A conformal image of the disc, of degree 13 and with twofold symmetry

The region is the image of |z| < 1 under f = z + z³/3 + z⁵/5 + z⁷/7 + z⁹/18 + z¹¹/22 + z¹³/26. Bound the lowest eigenvalue λ of the continuum −∇² with a hard wall.

Bounds are rounded outwards (lower ones down, upper ones up). Gaps and percentages come from the printed bounds.

Here f′ = 1 + z² + z⁴ + z⁶ + z⁸/2 + z¹⁰/2 + z¹²/2. As (1 − z²)f′ = 1 − z⁸/2 − z¹⁴/2 has a positive real part, f is close-to-convex and so one-to-one (Kaplan). Pulled back to the disc, with z = r exp(iθ), the problem is −∇²ψ = λ|f′|²ψ. The area is π(1 + 1/3 + 1/5 + 1/7 + 1/36 + 1/44 + 1/52) ≤ 1.74593π, so with j = 2.4048255…, Faber–Krahn gives λ ≥ j²/1.74593 ≥ 3.312. The trial state 1 − r² gives λ ≤ 1/(1/6 + 1/60 + 1/210 + 1/504 + 1/3960 + 1/6864 + 1/10920) ≤ 5.248. The torsion function solves −∇²w₁ = |f′|² term by term:

source | term of w₁ | ∫source×w₁/π
1 | (1 − r²)/4 | 0.16014
r⁴ | (1 − r⁶)/36 | 0.02917
r⁸ | (1 − r¹⁰)/100 | 0.01224
r¹² | (1 − r¹⁴)/196 | 0.00676
r¹⁶/4 | (1 − r¹⁸)/1296 | 0.00107
r²⁰/4 | (1 − r²²)/1936 | 0.00074
r²⁴/4 | (1 − r²⁶)/2704 | 0.00055
2r² × cos 2θ | (r² − r⁴)/6 × cos 2θ | 0.02389
2r⁶ × cos 2θ | (r² − r⁸)/30 × cos 2θ | 0.01023
2r¹⁰ × cos 2θ | (r² − r¹²)/70 × cos 2θ | 0.00572
r¹⁴ × cos 2θ | (r² − r¹⁶)/252 × cos 2θ | 0.00183
r¹⁸/2 × cos 2θ | (r² − r²⁰)/792 × cos 2θ | 0.00064
r²²/2 × cos 2θ | (r² − r²⁴)/1144 × cos 2θ | 0.00047
2r⁴ × cos 4θ | (r⁴ − r⁶)/10 × cos 4θ | 0.00619
2r⁸ × cos 4θ | (r⁴ − r¹⁰)/42 × cos 4θ | 0.00345
r¹² × cos 4θ | (r⁴ − r¹⁴)/180 × cos 4θ | 0.00111
r¹⁶ × cos 4θ | (r⁴ − r¹⁸)/308 × cos 4θ | 0.00077
r²⁰/2 × cos 4θ | (r⁴ − r²²)/936 × cos 4θ | 0.00028
2r⁶ × cos 6θ | (r⁶ − r⁸)/14 × cos 6θ | 0.00214
r¹⁰ × cos 6θ | (r⁶ − r¹²)/108 × cos 6θ | 0.00068
r¹⁴ × cos 6θ | (r⁶ − r¹⁶)/220 × cos 6θ | 0.00047
r¹⁸ × cos 6θ | (r⁶ − r²⁰)/364 × cos 6θ | 0.00035
r⁸ × cos 8θ | (r⁸ − r¹⁰)/36 × cos 8θ | 0.00034
r¹² × cos 8θ | (r⁸ − r¹⁴)/132 × cos 8θ | 0.00023
r¹⁶ × cos 8θ | (r⁸ − r¹⁸)/260 × cos 8θ | 0.00017
r¹⁰ × cos 10θ | (r¹⁰ − r¹²)/44 × cos 10θ | 0.00015
r¹⁴ × cos 10θ | (r¹⁰ − r¹⁶)/156 × cos 10θ | 0.00011
r¹² × cos 12θ | (r¹² − r¹⁴)/52 × cos 12θ | 0.00005

The last column adds up to m₁ ≤ 0.26994. The disc with the same torsional rigidity πm₁ has a lower level (Kohler-Jobin), so λ ≥ j²/√(8m₁) ≥ 3.9353. Iterate −∇²wₙ₊₁ = |f′|²wₙ exactly, with mₙ = ∫|f′|²wₙ/π and m₀ = area/π. Then wₙ has the energy m₂ₙ₋₁/m₂ₙ, an upper bound, and the variance m₂ₙ₋₂/m₂ₙ − (m₂ₙ₋₁/m₂ₙ)². From below, Payne–Rayner's (∫ψ)² ≥ (4π/λ)∫ψ² gives λ²ⁿ⁺¹ ≥ 4/m₂ₙ, and Temple can use λ₂ ≥ 6.62, twice Faber–Krahn's bound (Krahn–Szegő).

n | m₂ₙ₋₁ | m₂ₙ | variance | Payne–Rayner | Temple | upper | Temple's gap/upper | time so far
1 | 0.2699335 | 0.05493588 | 7.6376 | 4.1757 | 0.437 | 4.914 | 91% | 9 ms
2 | 0.01156073 | 0.002452880 | 0.183 | 4.3901 | 4.617 | 4.714 | 2.1% | 70 ms
3 | 0.0005218813 | 0.0001111568 | 0.024 | 4.4758 | 4.682 | 4.6951 | 0.28% | 0.2 s

The best mixtures of the first two, three and four iterates put λ in [4.639, 4.702], [4.6891, 4.6916] and [4.691397, 4.691410]. Against the last upper bound, Faber–Krahn is 29% too low, and Kohler-Jobin 16%.